(s + d)⊗h pseudo-Jahn–Teller model: fifth level of a sector

A level |s⟩ (σz = −1) and five degenerate levels |i⟩ (σz = +1) are mixed by five degenerate vibrations aᵢ. Their number of quanta, N = Σaᵢ†aᵢ, has no cut-off, and in units of one quantum
H = N + 0.5σz + Σᵢ(|s⟩⟨i| + |i⟩⟨s|)(aᵢ + aᵢ†).
Enclose the fifth-lowest eigenvalue E among the states that H connects to |s⟩ with no quanta.

Bounds are rounded outwards (lower ones down, upper ones up). Gaps come from the printed numbers.

Rotations and reflections leave one state for each N: (Σaᵢ†²)ʲ on the starting state for N = 2j, and Σaᵢ†|i⟩⟨s| on that for N = 2j+1. Raising an |s⟩ state gives Σaᵢaᵢ† = N + 5 as the squared norm, and lowering it gives N. In this chain d(n) = ⟨n|H|n⟩ and β(n) = ⟨n−1|H|n⟩², counting sites from 0.
d(2j) = 2j − 0.5, β(2j) = 2j.
d(2j+1) = (2j+1) + 0.5 = 2j + 1.5, β(2j+1) = 2j+5.
Thus d = −0.5, 1.5, 1.5, 3.5, 3.5, 5.5, 5.5, 7.5, … and β = 0, 5, 2, 7, 4, 9, 6, 11, ….

For any weight q > 0, a link can lower the energy by at most qψ(n)² + (β/q)ψ(n−1)², by a completed square. So H ≥ diag R, with R(n) = d(n) − q(n) − β(n+1)/q(n+1) and q(0) = 0. For the tail, q(2j) = 0.32(2j) and q(2j+1) = 0.32(2j+5) give
R(2j) = 2j − 0.5 − 0.32(2j) − 3.125 = 1.36j − 3.625,
R(2j+1) = 2j + 1.5 − 0.32(2j+5) − 3.125 = 1.36j − 3.225.
Beyond site 15, R(n) ≥ R(16) = 7.255 ≥ x = 3.118, so there the pivots of H − x, eliminated inwards by p(n) = d(n) − x − β(n+1)/p(n+1), are at least q(n). From q(16) = 5.12, rounding down:
p(15): 12.382 − 16/5.12 → 9.257
p(14): 10.382 − 19/9.257 → 8.329
p(13): 10.382 − 14/8.329 → 8.701
p(12): 8.382 − 17/8.701 → 6.428
p(11): 8.382 − 12/6.428 → 6.515
p(10): 6.382 − 15/6.515 → 4.079
p(9): 6.382 − 10/4.079 → 3.93
p(8): 4.382 − 13/3.93 → 1.074
p(7): 4.382 − 8/1.074 → −3.067
p(6): 2.382 + 11/3.067 → 5.968
p(5): 2.382 − 6/5.968 → 1.376
p(4): 0.382 − 9/1.376 → −6.159
p(3): 0.382 + 4/6.159 → 1.031
p(2): −1.618 − 7/1.031 → −8.408
p(1): −1.618 + 2/8.408 → −1.381
p(0): −3.618 + 5/1.381 → 0.002
With four negative pivots, Sylvester's law of inertia allows at most four levels below x, so E ≥ 3.118.

Cutting the chain after site 15 can only raise each level (Ritz). At x = 3.12, rounding up:
p(15): 12.38 → 12.38
p(14): 10.38 − 19/12.38 → 8.846
p(13): 10.38 − 14/8.846 → 8.798
p(12): 8.38 − 17/8.798 → 6.448
p(11): 8.38 − 12/6.448 → 6.519
p(10): 6.38 − 15/6.519 → 4.08
p(9): 6.38 − 10/4.08 → 3.93
p(8): 4.38 − 13/3.93 → 1.073
p(7): 4.38 − 8/1.073 → −3.075
p(6): 2.38 + 11/3.075 → 5.958
p(5): 2.38 − 6/5.958 → 1.373
p(4): 0.38 − 9/1.373 → −6.174
p(3): 0.38 + 4/6.174 → 1.028
p(2): −1.62 − 7/1.028 → −8.429
p(1): −1.62 + 2/8.429 → −1.382
p(0): −3.62 + 5/1.382 → −0.002
Five are negative, so E < 3.12.

Likewise, with more digits and enough sites to converge, for levels 1 to 6:
level | uncoupled | lower | upper
1 | −0.5 | −2.2420 | −2.2419
2 | 1.5 | −0.8436 | −0.8435
3 | 1.5 | 0.6138 | 0.6139
4 | 3.5 | 2.0887 | 2.0888
5 | 3.5 | 3.1190 | 3.1191
6 | 5.5 | 3.7957 | 3.7958
Levels 5 and 6 stay at least 0.676 apart.

Levels 4 to 6 have the mean spacing D ≈ 0.854. Each row is a separate certificate, whose pivots keep more digits than the worked ones.
last site kept | lower (pivots) | upper (chain cut there) | gap/D | time
4 | −0.51 (tail) | 6.44 | 8.1 | 3 ms
6 | 0.85 (tail) | 4.37 | 4.1 | 3 ms
9 | 3.07 | 3.20 | 0.15 | 4 ms
12 | 3.1138 | 3.1234 | 0.011 | 4 ms
15 | 3.119026 | 3.119096 | 8.2e-5 | 4 ms
19 | 3.119069128 | 3.119069143 | 1.8e-8 | 4 ms
(tail): set by the least R further out.

The uncertified eigenvector's largest weights are 48.2% on site 1, 18.4% on site 0 and 9.0% on site 3, with ⟨N⟩ ≈ 2.59 and ⟨σz⟩ ≈ 0.379.